Three proposed lower bounds for masses 9, 1 and ∞ and charges −1, −1 and 12

In the 3D continuum (ħ = 1), three particles with masses 9, 1 and ∞ and charges −1, −1 and 12 have
H = p₁²/18 + p₂²/2 + 1/r₁₂ − 12/r₁₃ − 12/r₂₃.
E is the bottom of the spectrum, with particle 3 fixed.
Test these claims.
(a) The state exp(−108r₁₃ − 12r₂₃) minimizes the rest of H, and any change to it costs energy, so adding its repulsion gives E ≥ −720 + 11.772.
(b) In exp(−108r₁₃ − 12r₂₃), H has a mean of −708.228 and a variance of 127.9. Free particles have energy 0, so by Temple's inequality E ≥ −708.228 − 127.9/708.228.
(c) 1/r₁₂ ≥ 1/(r₁₃ + r₂₃) ≥ (1/r₁₃ + 1/r₂₃)/4 lowers both attractions by 1/4, so E ≥ −9·(47/4)²/2 − (47/4)²/2.

Final and intermediate bounds are rounded outwards (lower ones down, upper ones up) unless marked otherwise, with their coefficients rounded in the safe direction and a claim's variance up. The gap comes from the printed bounds.

1. A trial state. Any state's mean energy bounds E from above. Put r₁₂ = x + y, r₁₃ = x + z, r₂₃ = y + z, with volume r₁₂r₁₃r₂₃ dx dy dz. For the weight exp(−αx − βy − γz), let Π = αβγ. In units of 1/Π³, the overlap (the integral of 1) is 2(α + β + γ)(αβ + αγ + βγ) − 4Π, and the integral of 1/r₁₂ is 2α²β² + (α + β + γ)Π. By parts, ψ = e^(−F) has ⟨p²⟩ = ⟨∇²F⟩/2. Take ψ = exp(−5r₁₃ − r₂₃/2).
ψ² has (α, β, γ) = (10, 1, 11), Π = 110 and overlap 2·22·131 − 4·110 = 5324. 1/r₁₂ gives 2·10² + 2420 = 2620, 1/r₁₃ gives 2·110² + 2420 = 26620 and 1/r₂₃ gives 2·11² + 2420 = 2662.
Then p₁² gives 5·26620 = 133100 and p₂² gives (1/2)·2662 = 1331. The kinetic energy is (1/18)·133100 + (1/2)·1331 = 145079/18 and the net attraction is −2620 + 12·26620 + 12·2662 = 348764.
Multiplying the exponents by λ gives ⟨H⟩ ≤ 1.51389λ² − 65.5078λ. At λ ≈ 21.64, E ≤ −65.5078²/(4·1.51389) ≤ −708.64.

2. A bound that holds. Without 1/r₁₂ the ground state is exp(−108r₁₃ − 12r₂₃), at −648 − 72 = −720, and the next level is 54 higher. The bare ground state has ⟨r₁₂⟩ = 3/216 + 3/24 − (3·108² + 7·108·12 + 3·12²)/(2·120³) ≤ 0.1261, so by Cauchy–Schwarz 1/r₁₂ is at least 1/0.1261 times its projector. That lifts this one state and leaves the next level where it is.
E ≥ −720 + min(1/0.1261, 54) ≥ −712.07.

3. The claims.
(a) comes to −708.23 (rounded down), and is false: the trial state lies at least 0.41 below it. A small change costs only at second order, and lowers the repulsion at first order. First-order perturbation theory is an upper bound.
(b) comes to −708.41 (rounded down), and is false: the trial state lies at least 0.23 below it. Temple needs the rest of the spectrum to lie above 0, but a continuum already starts at −648.
(c) comes to −690.32 (rounded down), and is false: the trial state lies at least 18.32 below it. The second inequality is reversed: at the radii 1/108 and 1/6 its sides are 5.68 and 28.5.

Result: −712.07 ≤ E ≤ −708.64. The gap is 0.48% of the trial state's total binding, 708.64.